Barta and Temple with polynomials for a quadratic-plus-quartic potential in a disc

(a) A particle in the unit disc, with ψ = 0 on the boundary, has H = −∇² + V with V = 4r⁴ − 8r² (ħ²/2m = 1). E₀ is its lowest energy. Enclose E₀.
(b) As in (a), with V = 30r⁴ − 8r².

Bounds are rounded outwards (lower ones down, upper ones up), the second level without V is rounded down, and energy variances are rounded up. Gaps and percentages come from the rounded numbers as printed.

(a) The ground state has no node, so work among radial states. Here ∇²ψ = ψ″ + ψ′/r, with weight r.

If ψ > 0 inside, Barta's inequality gives E₀ ≥ inf U, where U = Hψ/ψ.

For ψ = (1 − r²)(1 − r²/4) = 1 − 5r²/4 + r⁴/4, Hψ = 5 − 12r² + 14r⁴ − 7r⁶ + r⁸, and
  (2 − r)(1 − r)(1 + r)(2 + r)(U − 93/25) = 128/25 − 147r²/5 + 1307r⁴/25 − 28r⁶ + 4r⁸ = (r² − 2/5)²[(1 − r²)(104/5 − 4r²) + 11] + 4/125 + r²/125 ≥ 0
so E₀ ≥ 93/25 = 3.72.

For ψ = (1 − r²)(1 − r²/8 − r⁴/8) = 1 − 9r²/8 + r⁶/8, Hψ = 9/2 − 8r² + 17r⁴/2 − 9r⁶/2 − r⁸ + r¹⁰/2, and
  (8 − r² − r⁴)(U − 41/10) = 16/5 − 239r²/10 + 441r⁴/10 + 4r⁶ − 4r⁸ = (r² − 1/4)²[(1 − r²)(2 + 4r²) + 543/20] + (81/5)(r² − 7/24)² ≥ 0
so E₀ ≥ 41/10 = 4.1.

Without V the second level of this sector is j² > 30, with j the second zero of the Bessel function of order 0. As
  V + 4 = 4 − 8r² + 4r⁴ = 4(1 − r²)² ≥ 0
H's second level is E₁ ≥ 30 − 4 = 26 = ρ. If E₁ ≥ ρ, then (H − E₀)(H − ρ) ≥ 0, so a state of mean energy η < ρ and variance σ² gives Temple's bounds η − σ²/(ρ − η) ≤ E₀ ≤ η.

For ψ = 1 − 9r²/8 + r⁶/8, (H − 4)ψ = 1/2 − 7r²/2 + 17r⁴/2 − 5r⁶ − r⁸ + r¹⁰/2. Averaging over the normalized measure, ⟨rⁿ⟩ = 2/(n + 2). Then
  ‖ψ‖² = ⟨1 − 9r²/4 + 81r⁴/64 + r⁶/4 − 9r⁸/32 + r¹²/64⟩ = 1 − 9/8 + 27/64 + 1/16 − 9/160 + 1/448 = 171/560
  (ψ, (H − 4)ψ) = ⟨1/2 − 65r²/16 + 199r⁴/16 − 29r⁶/2 + 67r⁸/16 + 43r¹⁰/16 − 19r¹²/16 − r¹⁴/8 + r¹⁶/16⟩ = 1/2 − 65/32 + 199/48 − 29/8 + 67/80 + 43/96 − 19/112 − 1/64 + 1/144 = 1949/20160
  ‖(H − 4)ψ‖² = ⟨1/4 − 7r²/2 + 83r⁴/4 − 129r⁶/2 + 425r⁸/4 − 155r¹⁰/2 + 9r¹²/2 + 37r¹⁴/2 − 4r¹⁶ − r¹⁸ + r²⁰/4⟩ = 1/4 − 7/4 + 83/12 − 129/8 + 85/4 − 155/12 + 9/14 + 37/16 − 4/9 − 1/10 + 1/44 = 3251/55440
so η = 4 + (1949/20160)/(171/560) = 26573/6156 and σ² = (3251/55440)/(171/560) − (1949/6156)² < 0.0919. Thus E₀ ≥ 26573/6156 − 0.0919/(26 − 26573/6156) > 4.3123.

So 4.3123 ≤ E₀ ≤ 4.3167, a gap of 0.076% of the kinetic energy (5.82). Numerically (uncertified) E₀ ≈ 4.31528. On the same scale the lower bounds 3.7200, 4.1000 and 4.3123 miss it by 10%, 3.7% and 0.051%, and the upper by 0.024%.

(b) For ψ = (1 − r²)(1 − r²/3) = 1 − 4r²/3 + r⁴/3, Hψ = 16/3 − 40r²/3 + 122r⁴/3 − 128r⁶/3 + 10r⁸, and
  (3 − r²)(U − 5) = 1 − 19r² + 98r⁴ − 30r⁶ = (r² − 1/10)²(1831/20 − 30r²) + (9/20)(r² − 13/30)² ≥ 0
so E₀ ≥ 5.

For ψ = (1 − r²)(1 − 3r²/4 + r⁴/4) = 1 − 7r²/4 + r⁴ − r⁶/4, Hψ = 7 − 24r² + 53r⁴ − 121r⁶/2 + 32r⁸ − 15r¹⁰/2, and
  (4 − 3r² + r⁴)(U − 67/12) = 17/3 − 205r²/4 + 1661r⁴/12 − 98r⁶ + 30r⁸ = (r² − 1/4)²[30(r² − 83/60)² + 159/5] + (35/6)(r² − 1/8)² ≥ 0
so E₀ ≥ 67/12 > 5.583.

As
  V + 3/5 = 3/5 − 8r² + 30r⁴ = 30(r² − 2/15)² + 1/15 ≥ 0
H's second level is E₁ ≥ 30 − 3/5 > 29 = ρ.

For ψ = 1 − 7r²/4 + r⁴ − r⁶/4, (H − 6)ψ = 1 − 27r²/2 + 47r⁴ − 59r⁶ + 32r⁸ − 15r¹⁰/2. Averaging over the normalized measure, ⟨rⁿ⟩ = 2/(n + 2). Then
  ‖ψ‖² = ⟨1 − 7r²/2 + 81r⁴/16 − 4r⁶ + 15r⁸/8 − r¹⁰/2 + r¹²/16⟩ = 1 − 7/4 + 27/16 − 1 + 3/8 − 1/12 + 1/112 = 5/21
  (ψ, (H − 6)ψ) = ⟨1 − 61r²/4 + 573r⁴/8 − 155r⁶ + 1485r⁸/8 − 537r¹⁰/4 + 479r¹²/8 − 31r¹⁴/2 + 15r¹⁶/8⟩ = 1 − 61/8 + 191/8 − 155/4 + 297/8 − 179/8 + 479/56 − 31/16 + 5/24 = 25/336
  ‖(H − 6)ψ‖² = ⟨1 − 27r² + 1105r⁴/4 − 1387r⁶ + 3866r⁸ − 6425r¹⁰ + 13383r¹²/2 − 4481r¹⁴ + 1909r¹⁶ − 480r¹⁸ + 225r²⁰/4⟩ = 1 − 27/2 + 1105/12 − 1387/4 + 3866/5 − 6425/6 + 13383/14 − 4481/8 + 1909/9 − 48 + 225/44 = 6329/27720
so η = 6 + (25/336)/(5/21) = 101/16 and σ² = (6329/27720)/(5/21) − (5/16)² < 0.862. Thus E₀ ≥ 101/16 − 0.862/(29 − 101/16) > 6.274.

So 6.274 ≤ E₀ ≤ 6.313, a gap of 0.66% of the kinetic energy (5.89). Numerically (uncertified) E₀ ≈ 6.3004. On the same scale the lower bounds 5.000, 5.583 and 6.274 miss it by 22%, 12% and 0.45%, and the upper by 0.21%.